Is the ground state in a magnetic field rotationally symmetric?

(a) A particle in the plane has H = −∇² − BL + B²r²/4 + v, with L its angular momentum, B = 4 and v = r²/4 + 1/r. Let E(m) be its lowest energy with L = m. Without a field the ground state has m = 0. Prove or refute that it still has.
(b) As in (a), with v = r² + 1/r.
(c) As in (a), with v = 4r² + 1/r.

Bounds are rounded outwards (lower ones down, upper ones up). Differences and percentages come from the rounded numbers as printed.

(a) For ψ = rᵐe^(imθ)f(r) with m ≥ 0, f is a radial function in 2m + 2 dimensions with V = v + B²r²/4 − mB, and E(−m) = E(m) + 2mB.

For m = 3, V = 17r²/4 − 12 + 1/r. The state f = e^(−a²r²/2) has ⟨rⁿ⁺²⟩/⟨rⁿ⟩ = (n + 8)/(2a²) and ⟨r⟩ = 35√π/(32a), and kinetic energy 4a². So ⟨H⟩ = 4a² + 17/a² − 12 + 5√π·a/16, which has a minimum near a = 1.42, and a = 3/2 gives E(3) ≤ 9 + 68/9 − 12 + 15√π/32 = 41/9 + 15√π/32 < 5.387.

For m = 0, V = 17r²/4 + 1/r. For real W(r), integrating ‖ψ′ + Wψ‖² by parts gives H = A†A + U, with A = d/dr + W and U = V + div W − W², where div W = W′ + W/r (it is enough to treat ψ that vanish near r = 0). As A†A ≥ 0, E(0) ≥ inf U, and a number lies under U if the difference can be written with no negative term. With W = ar, U = (17/4 − a²)r² + 2a + 1/r, and inf U is largest near a = 1.76. For W = 5r/3,
  div W = 10/3 and W² = 25r²/9
  U = 53r²/36 + 10/3 + 1/r
  r(U − 137/25) = 53r³/36 − 161r/75 + 1 = (r − 2/3)²(53r/36 + 209/675) + (124/75)(r − 13/18)² ≥ 0
so E(0) ≥ 137/25 = 5.48.

So the claim is false. Uncertified, the levels for m = 0 to 5 are 6.3733, 5.4872, 5.3127, 5.2822, 5.3081 and 5.3628. The proved E(0) − E(3) ≥ 5.48 − 5.387 = 0.093 is 8.5% of the numerical difference.

(b) For m = 1, V = 5r² − 4 + 1/r. The state f = e^(−a²r²/2) has ⟨rⁿ⁺²⟩/⟨rⁿ⟩ = (n + 4)/(2a²) and ⟨r⟩ = 3√π/(4a), and kinetic energy 2a². So ⟨H⟩ = 2a² + 10/a² − 4 + √π·a/2, which has a minimum near a = 1.44, and a = 3/2 gives E(1) ≤ 9/2 + 40/9 − 4 + 3√π/4 = 89/18 + 3√π/4 < 6.274.

For m = 0, V = 5r² + 1/r. With W = br + a, U = (5 − b²)r² − 2abr + 2b − a² + (a + 1)/r, and inf U is largest near a = −0.406 and b = 2.24. For W = 11r/5 − 2/5,
  div W = 22/5 − 2/(5r) and W² = 121r²/25 − 44r/25 + 4/25
  U = 4r²/25 + 44r/25 + 106/25 + 3/(5r)
  r(U − 19/3) = 4r³/25 + 44r²/25 − 157r/75 + 3/5 = (r − 1/2)²(4r/25 + 16/15) + (64/75)(r − 5/8)² ≥ 0
so E(0) ≥ 19/3 > 6.333.

So the claim is false. Uncertified, the levels for m = 0 to 3 are 6.8260, 6.2380, 6.3994 and 6.7113. The proved E(0) − E(1) ≥ 6.333 − 6.274 = 0.059 is 10% of the numerical difference.

(c) For m = 0, V = 8r² + 1/r. The state ψ = e^(−a²r²/2) has ⟨rⁿ⁺²⟩/⟨rⁿ⟩ = (n + 2)/(2a²) and ⟨r⟩ = √π/(2a), and kinetic energy a². So ⟨H⟩ = a² + 8/a² + √π·a, which has a minimum near a = 1.50, and a = 3/2 gives E(0) ≤ 9/4 + 32/9 + 3√π/2 = 209/36 + 3√π/2 < 8.465.

For m = 1, V = 8r² − 4 + 1/r. For real W(r), integrating ‖f′ + Wf‖² by parts gives H = A†A + U, with A = d/dr + W and U = V + div W − W², where div W = W′ + 3W/r (it is enough to treat f that vanish near r = 0). As A†A ≥ 0, E(1) ≥ inf U, and a number lies under U if the difference can be written with no negative term. With W = ar, U = (8 − a²)r² + 4a − 4 + 1/r, and inf U is largest near a = 2.69. For W = 8r/3,
  div W = 32/3 and W² = 64r²/9
  U = 8r²/9 + 20/3 + 1/r
  r(U − 212/25) = 8r³/9 − 136r/75 + 1 = (r − 4/5)²(8r/9 + 19/45) + (r − 64/75)² + 1/625 ≥ 0
so E(1) ≥ 212/25 = 8.48.

With the same W, each further unit of m adds 2W/r − B = 4/3 to U. So the bound holds for every m ≥ 1, and the claim is true here.

Uncertified, the levels for m = 0 to 2 are 8.3363, 8.7725 and 10.0774. The proved E(1) − E(0) ≥ 8.48 − 8.465 = 0.015 is 3.4% of the numerical difference.